16 repelling beads joined by 24 springs into a Möbius ladder with 8 rungs

Classical beads a to p move in three dimensions. Each of the springs ab, ai, ak, bc, bp, cd, ck, de, dp, ef, eo, fg, fn, gh, gm, hi, hl, ij, jk, jl, lm, mn, no, op has the energy r²/2, and each of the 120 pairs of beads adds 1/r, r being their distance. Springs can cross. Enclose the lowest energy E₀.

Bounds are rounded outwards (lower ones down, upper ones up), the best c down, and energies in other dimensions up. Unless stated otherwise, gaps come from the printed bounds, and shares of the gap are rounded so that they add up.

For any w > 0, 1/r ≥ m(w) − wr²/2 with m = (3/2)w^(1/3), and equality at w = 1/r³. Giving each pair a weight w leaves Σ m(w) plus a quadratic form in the positions, with the matrix Ω = L − L(w), where L is the springs' graph Laplacian and L(w) that of the weights. So Ω ⪰ 0 proves E₀ ≥ Σ m(w).

Equal weights. The degrees are 3, 3, 3, 3, 3, 3, 3, 3, 3, 3, 3, 3, 3, 3, 3, 3, and det(λ − L) = λ(λ − 2)²(λ − 4)(λ² − 4λ + 2)²(λ⁴ − 16λ³ + 92λ² − 224λ + 194)². Its lowest nonzero root, 0.5858, must cover the eigenvalue 16w of L(w), so w = 0.03661 (rounded down) and E₀ ≥ 59.76.

Paths. There are 24, 32, 32, 32 pairs at graph distances D = 1, 2, 3, 4. Try w = c/D³. By Cauchy–Schwarz a pair's r² is at most D times the sum of r² along a shortest path, so it loads each spring there by c/D², shared equally among such paths. The loads, divided by c, are
ab ai bp cd ck de ef fg gh hi jk jl lm mn no op: 1 + 3/4 + 5/9 + 7/16 = 2.7431
ak bc dp eo fn gm hl ij: 1 + 2/4 + 2/9 + 2/16 = 1.8472
Loads up to 1 keep Ω ⪰ 0, so c ≈ 0.3646. The unrounded c gives m ≈ 1.0716, 0.5358, 0.3572, 0.2679 and E₀ ≥ 62.86. Testing Ω directly allows c = 0.478, for 68.80.

Free weights. E is convex in the Gram matrix of the beads, so its minimum in 15 dimensions is easy to find, and its unrounded distances give the best w, here rounded down.
pairs | D | r | w | m | r in 3D
ab ai bp cd ck de ef fg gh hi jk jl lm mn no op | 1 | 1.547 | 0.27 | 0.9695 | 1.46–1.72
ak bc dp eo fn gm hl ij | 1 | 1.154 | 0.651 | 1.3000 | 0.95–1.18
ac aj bd bk cp do en ep fm fo gl gn hj hm ik il | 2 | 1.903 | 0.144 | 0.7862 | 1.61–2.06
ah ap bi bo ce cj df dk eg fh gi jm kl ln mo np | 2 | 2.862 | 0.0426 | 0.5239 | 2.63–3.11
ad al be bj ci co dn em fl fp gj go hk hn im kp | 3 | 3.022 | 0.0362 | 0.4962 | 2.68–3.32
ag ao bh bn cf cl dg dj eh ek fi ip jn km lo mp | 3 | 3.750 | 0.0189 | 0.3996 | 3.39–4.04
ae am bf bl ch cn di dm el fj gk gp ho in jp ko | 4 | 3.818 | 0.0179 | 0.3924 | 3.40–4.15
af an bg bm cg cm dh dl ei ej fk hp io jo kn lp | 4 | 4.082 | 0.0147 | 0.3674 | 3.65–4.41
Ω has the diagonal 1.26, 1.26, 1.26, 1.26, 1.26, 1.26, 1.26, 1.26, 1.26, 1.26, 1.26, 1.26, 1.26, 1.26, 1.26, 1.26, and exact elimination finds only the positive pivots 1.26, 0.838, 1.16, 0.826, 0.650, 0.526, 0.405, 0.221, 0.02, 0.930, 0.04, 0.196, 0.149, 0.03, 0.02. So E₀ ≥ 73.36. Weights of 14 digits (0.03 s) give 73.41, and with the best of 150 descents in 3D,
73.41 ≤ E₀ ≤ 74.03.

Relative to the upper bound, the gap is 19% with equal weights, 15% with paths, 7.1% with the best c and 0.84% with free weights. The relaxed optimum spans 4 dimensions (numerically), with Σx² = 32.0, 32.0, 2.66, 2.66 along its principal axes. The trial has Σx² = 33.0, 32.7, 4.37. Of the gap, from unrounded values, 37.8% is the quadratic form Ω, and the tangents lose 62.2%, led by the rows of ac (15.8%), ak (15.6%) and ab (7.8%). The best energies found in 1D (114.82) and in 2D (75.99) obey the same bound.